Exactly solvable pieces for the spin-1 Heisenberg model on the pendant-spin kagome lattice, J = (1, −1/3)

Spins 1 sit on the infinite kagome lattice with one extra site hanging from every site. Its 2D cell has six sites (A1 to A3, B1 to B3), and A2(0,1) is A2 shifted by (0,1) cells. Each cell's nine bonds form two symmetry classes:
class 1, J₁ = 1: A1–A2, A1–A2(0,1), A1–A3, A1–A3(−1,1), A2–A3, A2–A3(−1,0) (making a connected net)
class 2, J₂ = −1/3: A1–B1, A2–B3, A3–B2 (to the pendant sites, making dimers)
H = Σ J Sᵢ·Sⱼ counts each bond once, with ħ = 1. Bound the ground-state energy per site, e.

Decimal bounds are rounded outwards (lower ones down, upper ones up). Gaps and percentages come from the printed numbers.

Let cₖ be the mean of ⟨S·S⟩ over class k. The classes have 1 and 1/2 bonds per site, so e = c₁ − (1/6)c₂. An operator inequality on a small piece, averaged over its symmetry copies, constrains c₁ and c₂ in any state. Minimizing e under such constraints gives a lower bound. A piece's sites are numbered as listed, and a sum of spins shares its letter with its quantum number.

Single bonds allow −2 ≤ c₁, c₂ ≤ 1, so e ≥ −13/6, with the optimum c = (−2, 1).

Stars.
(a) On the four-arm star {A1, A2, A3, A2(0,1), A3(−1,1)}, K = S₂+S₃+S₄+S₅ and T = S₁+K give S₁·K = (1/2)T(T+1) − (1/2)K(K+1) − 1, with minimum −5 at (K, T) = (4, 3) (next −4 at (3, 2), then −3 at (2, 1)). Its four bonds of class 1 give 4c₁ ≥ −5, which the last optimum's −8 violates.
By c₂ ≤ 1 and (a), e = (1/6)(−c₂) + (1/4)(4c₁) ≥ −1/6 − 5/4 = −17/12, now at c = (−5/4, 1).

Simplices.
(b) On the triangle {A1, A2, A3}, T = S₁+S₂+S₃ gives S₁·S₂ + S₁·S₃ + S₂·S₃ = (1/2)T(T+1) − 3, with minimum −3 at T = 0 (next −2 at 1, then 0 at 2). Its three bonds of class 1 give 3c₁ ≥ −3, which the last optimum's −15/4 violates.
By c₂ ≤ 1 and (b), e = (1/6)(−c₂) + (1/3)(3c₁) ≥ −1/6 − 1 = −7/6, now at c = (−1, 1).

Pieces with weighted inner bonds.
(c) On the bow tie {A1, A2, A3, A2(0,1), A3(−1,1)}, K = S₂+S₃, L = S₄+S₅, M = K+L and T = S₁+M give 2S₁·M + S₄·S₅ + S₂·S₃ = T(T+1) − M(M+1) + (1/2)L(L+1) + (1/2)K(K+1) − 6, with minimum −8 at (K, L, M, T) = (1, 1, 2, 1), (1, 2, 3, 2) and (2, 2, 4, 3) (next −7 at (0, 1, 1, 0) and (0, 2, 2, 1)), up to swapping like groups of sites. Its six bonds of class 1, counted with their weights, give 10c₁ ≥ −8, which the last optimum's −10 violates.
By c₂ ≤ 1 and (c), e = (1/6)(−c₂) + (1/10)(10c₁) ≥ −1/6 − 4/5 = −29/30, now at c = (−4/5, 1).

Trial states give upper bounds.
Point the spins in a plane, with A1 at 0°, A2 at 120°, A3 at 240°, B1 at 0°, B2 at 240°, B3 at 120° in every cell. Then c₁ = cos 120° and c₂ = cos 0°, so e ≤ −2/3 < −0.6666.
Put A3 and B2 down and A1, A2, B1 and B3 up in every cell. Then 4 of 6 and 0 of 3 bonds are antiparallel, so c = (−1/3, 1) and e ≤ −1/2 = −0.5.
On each antiparallel bond, with i up and j down, now apply exp(−2iθ SˣᵢSʸⱼ), and write s = sin θ, u = cos θ. These gates commute, and a partner of spin S shortens a site's mean spin by u^(2S). Summing 2S over a site's partners gives m = 4 (A1, A2), 8 (A3) and 0 (B1, B2, B3). With g = uᵐ⁻¹, a gated bond's ⟨S·S⟩ is multiplied by gᵢgⱼ + s(gᵢ + gⱼ), and any other's by u^(2S) for each partner that its ends don't share:
  c₁ = (1/3)u⁴ − (2/3)u¹⁰ − (2/3)su³ − (2/3)su⁷
  c₂ = (2/3)u⁴ + (1/3)u⁸
At s = 0.19, c ≈ (−0.4763, 0.9071) and e ≤ −0.6274.
Or isolate the triangle {A1, A2, A3}, repeated in every cell, and leave the other three spins unpolarized. Rotation-averaged ground states make all other bonds vanish. On {A1, A2, A3}, the levels are those of (b). So e ≤ (−3)/6 = −1/2 = −0.5.

Each row keeps the pieces above it, except in the last column. Gaps run from the exact fractions above to the −2/3 of the coplanar state, relative to its magnitude.
pieces added | inequalities kept for these pieces (the strongest for each left side) | e ≥ | gap | e ≥ from these and single bonds
single bonds | 4 | −2.1667 | 225% | −2.1667
stars | 5 | −1.4167 | 113% | −1.4167
simplices | 1 | −1.1667 | 75% | −1.1667
pieces with weighted inner bonds | 13 | −0.9667 | 45% | −0.9667
Of the inequalities kept in all rows together, 16 aren't printed above, as no bound in the table needs them.

So −0.9667 ≤ e ≤ −0.6666. The coplanar state, with c = (−1/2, 1), leaves slack 0 in c₂ ≤ 1 and 3 in (c). Multiplied by 1/6 and 1/10, that is 0% and 100% of the gap of 3/10. With e ≤ −2/3, the inequalities above force −0.800 ≤ c₁ ≤ −0.500; c₂ ≥ −0.800.